The octupole polarizability of a quartic sombrero well, in two dimensions

One particle moves in the 2D continuum with H = −½∇² + V and V = −9r/4 + 9r⁴/8. The positive function ψ = exp(−r³/2) solves Hψ = Eψ with E = 0, and so is the ground state. For W = r³ cos 3φ, bound α = 2⟨Wψ|(H − E)⁻¹|Wψ⟩/⟨ψ|ψ⟩ from both sides, using only averages in ψ. Bounds are rounded outwards. Widths are taken from the printed bounds; other table entries, intermediate steps and diagnostics use unrounded values.

As an exception, percentages come from the printed numbers.

The density ψ² has ⟨r⁴⟩ ≈ 0.738488, ⟨r⁵⟩ ≈ 0.879273, ⟨r⁶⟩ ≈ 1.11111, ⟨r⁷⟩ ≈ 1.47698 and ⟨r⁸⟩ ≈ 2.05164. With u = rψ′/ψ, ⟨u²r⁴⟩ ≈ 9.96959, ⟨u²r⁵⟩ ≈ 15.3873 and ⟨u²r⁶⟩ ≈ 24.4444, and by parts ⟨2urᵏ⟩ = −(k + 2)⟨rᵏ⟩. The angular factor Y = cos 3φ has mean square 1/2, and −r²∇²Y = 9Y.

For a trial response Fψ, the energy above E is ½⟨|∇F|²⟩, so Hylleraas's principle reads α ≥ ⟨4FW − |∇F|²⟩. With F = f(r)Y this is (1/2)⟨4fr³ − f′² − 9f²/r²⟩. The best multiple of r³ gives Kirkwood's α ≥ (1/2)×2.2222²/13.293 ≈ 0.1857. Adding r⁴ gives the matrix [13.2928, 18.4647; 18.4647, 27.7778] and source v = (2.22222, 2.95395), so f = 0.2539 r³ − 0.06242 r⁴ and α ≥ (1/2)×0.379796 ≈ 0.18989.

From above, take any flow J that carries the induced charge, −∇·(ψ²J) = 2ψ²W. Then ⟨4FW − |∇F|²⟩ = ⟨|J|² − |J − ∇F|²⟩, so α ≤ ⟨|J|²⟩ (Thomson's principle), with no need for a gap. For J = aY r̂ + br∇Y, any a(r) fixes 9b = 2r⁴ + ra′ + (1 + 2u)a, and α ≤ (1/2)⟨a² + 9b²⟩. A purely angular flow gives α ≤ (2/9)⟨r⁸⟩ ≈ 0.4560. For a = cr², the bound is (1/18)[8.20655 − 2×11.1111c + Bc²], with B = 4×9.96959 − 18×0.738488 ≈ 26.5856. At c ≈ 0.4179 it is α ≤ 0.1980. Two terms have B = [26.5856, 36.9295; 36.9295, 54.4444] and the source 5v, so a = 0.7113 r² − 0.2112 r³ and α ≤ 0.19014.

With n terms on each side (powers 3, 4, 5, 6, … in f, and one lower in a):
n | ms | α ≥ | α ≤ | width/α
1 | 1 | 0.185 | 0.198 | 6.8%
2 | 2 | 0.18989 | 0.19014 | 0.13%
3 | 3 | 0.1899421 | 0.1899445 | 0.0013%
4 | 7 | 0.1899426 | 0.1899442 | 0.00084%
6 | 11 | 0.189943229 | 0.189943259 | 1.6×10⁻⁵%
8 | 25 | 0.1899432337 | 0.1899432338 | 5.3×10⁻⁸%

Before rounding, the width is exactly ⟨|J − ∇F|²⟩. The flow accounts for 62% of it at n = 1 and 79% at n = 2. Kirkwood's value, 0.185750, is 2.2% too low. Read backwards with the last row, Unsöld's α ≤ 2⟨W²⟩/Δ limits the gap Δ from E to this channel's spectrum to at most 5.850.